Binary alloy on the three-layer fcc(100) film, with V₁, V₁′, V₁″, V₃′, ε_A and ε_B

The infinite three-layer fcc(100) film consists of the integer points (x, y, z) with x + y + z even and z = 0, 2 (type A) or 1 (type B), with metric R² = x² + y² + z². Each site has an occupation n = 0 or 1, and H = Σ V nᵢnⱼ, counting each pair once, with couplings labelled by symmetry class. A solute atom also costs ε_A on type A and ε_B on type B. A solute atom has n = 1, and a host atom n = 0.

class | R² | example | pairs per site
1 | 2 | (0,0,0) to (1,0,1), A–B | 8/3
1′ | 2 | (0,0,0) to (1,1,0), A–A | 4/3
1″ | 2 | (1,0,1) to (0,1,1), B–B | 2/3
3′ | 6 | (0,0,0) to (1,1,2), A–A | 4/3

Bound the least energy per site E₀ at each concentration θ from 0 to 1, for (V₁, V₁′, V₁″, V₃′, ε_A, ε_B) = (5, 3, 1, 1, 4, 0), (3, 2, 3, 1, 1, 0), (4, 1, 2, 1, 2, 0), (6, 4, 4, 4, 1, 0) and (8, 8, 1, 1, 0, 1).

With spatial averages θ = ⟨n⟩ and P = ⟨nᵢnⱼ⟩, the energy per site is E = (8/3)V₁P₁ + (4/3)V₁′P₁′ + (2/3)V₁″P₁″ + (4/3)V₃′P₃′ + (2/3)ε_A θ_A + (1/3)ε_B θ_B. An inequality that holds in every state of a small cluster can be averaged over all the cluster's symmetry images. That makes it a linear constraint on these moments in any configuration, periodic or not. Below, a, b, c, … are the values on a cluster's sites, in order, and brackets give the classes of their pairs. Coexisting domains of two structures attain the chord between their points (θ, E). Kanamori's method proves a chord to be E₀ by writing E minus the chord as a sum of nonnegative terms. Overall θ = (2θ_A + θ_B)/3.

For (5, 3, 1, 1, 4, 0), E = (8/3)θ_A + (40/3)P₁ + 4P₁′ + (2/3)P₁″ + (4/3)P₃′. A search of periodic cells suggests these structures, with moments (θ_A, θ_B, P₁, P₁′, P₁″, P₃′):
I: the pure host; (0, 0, 0, 0, 0, 0); θ = 0, E = 0
II: solute atoms only where 2x + z ≡ 1 mod 4 (6-site cell); (0, 1/2, 0, 0, 0, 0); θ = 1/6, E = 0
III: host atoms on type A and solute atoms on type B; (0, 1, 0, 0, 1, 0); θ = 1/3, E = 2/3
IV: solute atoms on type A and host atoms on type B; (1, 0, 0, 1, 0, 1); θ = 2/3, E = 8
V: host atoms only where 2x + z ≡ 1 mod 4 (6-site cell); (1, 1/2, 1/2, 1, 0, 1); θ = 5/6, E = 44/3
VI: the pure solute; (1, 1, 1, 1, 1, 1); θ = 1, E = 22

Chord I–II is exact, as E = (8/3)θ_A + (40/3)P₁ + 4P₁′ + (2/3)P₁″ + (4/3)P₃′ ≥ 0.
On the pair a (1,0,1), b (0,1,1) [types BB; in class 1″], L₁ = ⟨(1−a)(1−b)⟩ = 1 − 2θ_B + P₁″ ≥ 0.
Chord II–III is exact, as E − (4θ − 2/3) = (2/3)L₁ + (40/3)P₁ + 4P₁′ + (4/3)P₃′ ≥ 0.
On (0,0,0), (1,0,1) [types AB; in class 1], L₂ = ⟨(1−a)(1−b)⟩ = 1 − θ_A − θ_B + P₁ ≥ 0.
On the triangle a (0,0,0), b (1,0,1), c (1,1,2) [types ABA; ab, bc in class 1; ac in 3′], the integer N = a+b+c has ⟨N⟩ = 2θ_A + θ_B and ⟨N²⟩ = 2θ_A + θ_B + 4P₁ + 2P₃′, so (N−1)(N−2) ≥ 0 gives L₃ = 1 − 2θ_A − θ_B + 2P₁ + P₃′ ≥ 0.
On (0,0,0), (1,1,0), (1,0,1) [types AAB; ac, bc in 1; ab in 1′], (a+b+c−1)(a+b+c−2) ≥ 0 gives L₄ = 1 − 2θ_A − θ_B + 2P₁ + P₁′ ≥ 0.
On (0,0,0), (1,0,1), (0,1,1) [types ABB; ab, ac in 1; bc in 1″], (a+b+c−1)(a+b+c−2) ≥ 0 gives L₅ = 1 − θ_A − 2θ_B + 2P₁ + P₁″ ≥ 0.
Chord III–IV is exact, as E − (22θ − 20/3) = (2/3)L₂ + (4/3)L₃ + 4L₄ + (2/3)L₅ + (2/3)P₁ ≥ 0.
On (0,0,0), (1,1,2) [types AA; in class 3′], L₆ = ⟨(1−a)(1−b)⟩ = 1 − 2θ_A + P₃′ ≥ 0.
On (0,0,0), (1,1,0) [types AA; in class 1′], L₇ = ⟨(1−a)(1−b)⟩ = 1 − 2θ_A + P₁′ ≥ 0.
Chord IV–V is exact, as E − (40θ − 56/3) = (40/3)L₂ + (4/3)L₆ + 4L₇ + (2/3)P₁″ ≥ 0.
Chord V–VI is exact, as E − (44θ − 22) = (2/3)L₁ + (40/3)L₂ + (4/3)L₆ + 4L₇ + (8/3)(1 − θ_A) ≥ 0.

The formation energies E − 22θ are −11/3 (II), −20/3 (III), −20/3 (IV) and −11/3 (V). A linear program at fixed θ also bounds E₀, starting from the range that the one-site moments leave each term alone (Fréchet's inequalities). At the θ of II, III, IV and V these already give E₀ ≥ 0, 2/3, 8 and 44/3, which they attain. The L add nothing there.

For (3, 2, 3, 1, 1, 0), E = (2/3)θ_A + 8P₁ + (8/3)P₁′ + 2P₁″ + (4/3)P₃′. The candidates are:
I: θ = 0, E = 0
II: θ = 1/6, E = 0
VII: solute atoms only at (0,0,0), (0,0,2), with periods (2,0,0), (0,2,0) (6-site cell); (1/2, 0, 0, 0, 0, 0); θ = 1/3, E = 1/3
VIII: solute atoms only where x ≡ 0 mod 2 (6-site cell); (1/2, 1/2, 1/4, 0, 0, 0); θ = 1/2, E = 7/3
IV: θ = 2/3, E = 14/3
V: θ = 5/6, E = 26/3
VI: θ = 1, E = 44/3

Chord I–II is exact, as E = (2/3)θ_A + 8P₁ + (8/3)P₁′ + 2P₁″ + (4/3)P₃′ ≥ 0.
On the regular tetrahedron a (0,0,0), b (1,1,0), c (1,0,1), d (0,1,1) [types AABB; ac, ad, bc, bd in 1; ab in 1′; cd in 1″], N = a+b+c+d has ⟨N⟩ = 2θ_A + 2θ_B and ⟨N²⟩ = 2θ_A + 2θ_B + 8P₁ + 2P₁′ + 2P₁″, so (N−1)(N−2) ≥ 0 gives L₈ = 1 − 2θ_A − 2θ_B + 4P₁ + P₁′ + P₁″ ≥ 0.
Chord II–VII is exact, as E − (2θ − 1/3) = (1/3)L₈ + (20/3)P₁ + (7/3)P₁′ + (5/3)P₁″ + (4/3)P₃′ ≥ 0.
Chord VII–VIII is exact, as E − (12θ − 11/3) = (4/3)L₆ + (1/3)L₇ + 2L₈ + (1/3)P₁′ ≥ 0.
Chord VIII–IV is exact, as E − (14θ − 14/3) = (2/3)L₃ + (2/3)L₅ + (2/3)L₆ + (4/3)L₇ + (4/3)L₈ ≥ 0.
Chord IV–V is exact, as E − (24θ − 34/3) = (20/3)L₂ + (2/3)L₅ + (4/3)L₆ + (8/3)L₇ + (4/3)P₁″ ≥ 0.
Chord V–VI is exact, as E − (36θ − 64/3) = 2L₁ + 8L₂ + (4/3)L₆ + (8/3)L₇ + (22/3)(1 − θ_A) ≥ 0.
The formation energies E − (44/3)θ are −22/9 (II), −41/9 (VII), −5 (VIII), −46/9 (IV) and −32/9 (V). At θ = 2/3 the linear program's bound, with Fréchet's inequalities always kept, drops from 14/3 to 9/2 without L₅. No other single L matters there.

For (4, 1, 2, 1, 2, 0), E = (4/3)θ_A + (32/3)P₁ + (4/3)P₁′ + (4/3)P₁″ + (4/3)P₃′. The candidates are:
I: θ = 0, E = 0
II: θ = 1/6, E = 0
VII: θ = 1/3, E = 2/3
IV: θ = 2/3, E = 4
V: θ = 5/6, E = 28/3
VI: θ = 1, E = 16

Chord I–II is exact, as E = (4/3)θ_A + (32/3)P₁ + (4/3)P₁′ + (4/3)P₁″ + (4/3)P₃′ ≥ 0.
Chord II–VII is exact, as E − (4θ − 2/3) = (2/3)L₈ + 8P₁ + (2/3)P₁′ + (2/3)P₁″ + (4/3)P₃′ ≥ 0.
Chord VII–IV is exact, as E − (10θ − 8/3) = (2/3)L₃ + (2/3)L₆ + (4/3)L₈ + 4P₁ ≥ 0.
Chord IV–V is exact, as E − (32θ − 52/3) = (32/3)L₂ + (4/3)L₆ + (4/3)L₇ + 4(1 − θ_A) + (4/3)P₁″ ≥ 0.
Chord V–VI is exact, as E − (40θ − 24) = (4/3)L₁ + (32/3)L₂ + (4/3)L₆ + (4/3)L₇ + (28/3)(1 − θ_A) ≥ 0.
The formation energies E − 16θ are −8/3 (II), −14/3 (VII), −20/3 (IV) and −4 (V).

For (6, 4, 4, 4, 1, 0), E = (2/3)θ_A + 16P₁ + (16/3)P₁′ + (8/3)P₁″ + (16/3)P₃′. The candidates are:
I: θ = 0, E = 0
II: θ = 1/6, E = 0
VII: θ = 1/3, E = 1/3
VIII: θ = 1/2, E = 13/3
IX: host atoms only at (0,0,0), (0,0,2), with periods (2,0,0), (0,2,0) (6-site cell); (1/2, 1, 1/2, 0, 1, 0); θ = 2/3, E = 11
V: θ = 5/6, E = 58/3
VI: θ = 1, E = 30

Chord I–II is exact, as E = (2/3)θ_A + 16P₁ + (16/3)P₁′ + (8/3)P₁″ + (16/3)P₃′ ≥ 0.
Chord II–VII is exact, as E − (2θ − 1/3) = (1/3)L₈ + (44/3)P₁ + 5P₁′ + (7/3)P₁″ + (16/3)P₃′ ≥ 0.
Chord VII–VIII is exact, as E − (24θ − 23/3) = (8/3)L₃ + (7/3)L₆ + (8/3)L₈ + (8/3)P₁′ + (1/3)P₃′ ≥ 0.
On the sites of L₈, N = a+b+c+d has ⟨N⟩ = 2θ_A + 2θ_B and ⟨N²⟩ = 2θ_A + 2θ_B + 8P₁ + 2P₁′ + 2P₁″, so (N−2)(N−3) ≥ 0 gives L₉ = 3 − 4θ_A − 4θ_B + 4P₁ + P₁′ + P₁″ ≥ 0.
Chord VIII–IX is exact, as E − (40θ − 47/3) = (8/3)L₃ + (8/3)L₆ + (7/3)L₇ + (8/3)L₉ + (1/3)P₁′ ≥ 0.
Chord IX–V is exact, as E − (50θ − 67/3) = (1/3)L₁ + (20/3)L₂ + (16/3)L₆ + 3L₇ + (7/3)L₉ ≥ 0.
Chord V–VI is exact, as E − (64θ − 34) = (8/3)L₁ + 16L₂ + (16/3)L₆ + (16/3)L₇ + (14/3)(1 − θ_A) ≥ 0.
The formation energies E − 30θ are −5 (II), −29/3 (VII), −32/3 (VIII), −9 (IX) and −17/3 (V).

For (8, 8, 1, 1, 0, 1), E = (1/3)θ_B + (64/3)P₁ + (32/3)P₁′ + (2/3)P₁″ + (4/3)P₃′. The candidates are:
I: θ = 0, E = 0
VII: θ = 1/3, E = 0
VIII: θ = 1/2, E = 11/2
IX: θ = 2/3, E = 35/3
V: θ = 5/6, E = 137/6
VI: θ = 1, E = 103/3

Chord I–VII is exact, as E = (1/3)θ_B + (64/3)P₁ + (32/3)P₁′ + (2/3)P₁″ + (4/3)P₃′ ≥ 0.
Chord VII–VIII is exact, as E − (33θ − 11) = (4/3)L₃ + (28/3)L₄ + (1/3)L₇ + P₁′ + (2/3)P₁″ ≥ 0.
Chord VIII–IX is exact, as E − (37θ − 13) = (4/3)L₃ + 8L₄ + (5/3)L₇ + (2/3)L₉ + (1/3)P₁′ ≥ 0.
Chord IX–V is exact, as E − (67θ − 33) = (1/3)L₁ + 20L₂ + (4/3)L₆ + (31/3)L₇ + (1/3)L₉ ≥ 0.
Chord V–VI is exact, as E − (69θ − 104/3) = (2/3)L₁ + (64/3)L₂ + (4/3)L₆ + (32/3)L₇ + (2/3)(1 − θ_A) ≥ 0.
The formation energies E − (103/3)θ are −103/9 (VII), −35/3 (VIII), −101/9 (IX) and −52/9 (V).

The searches whose results were kept took 0.4 s.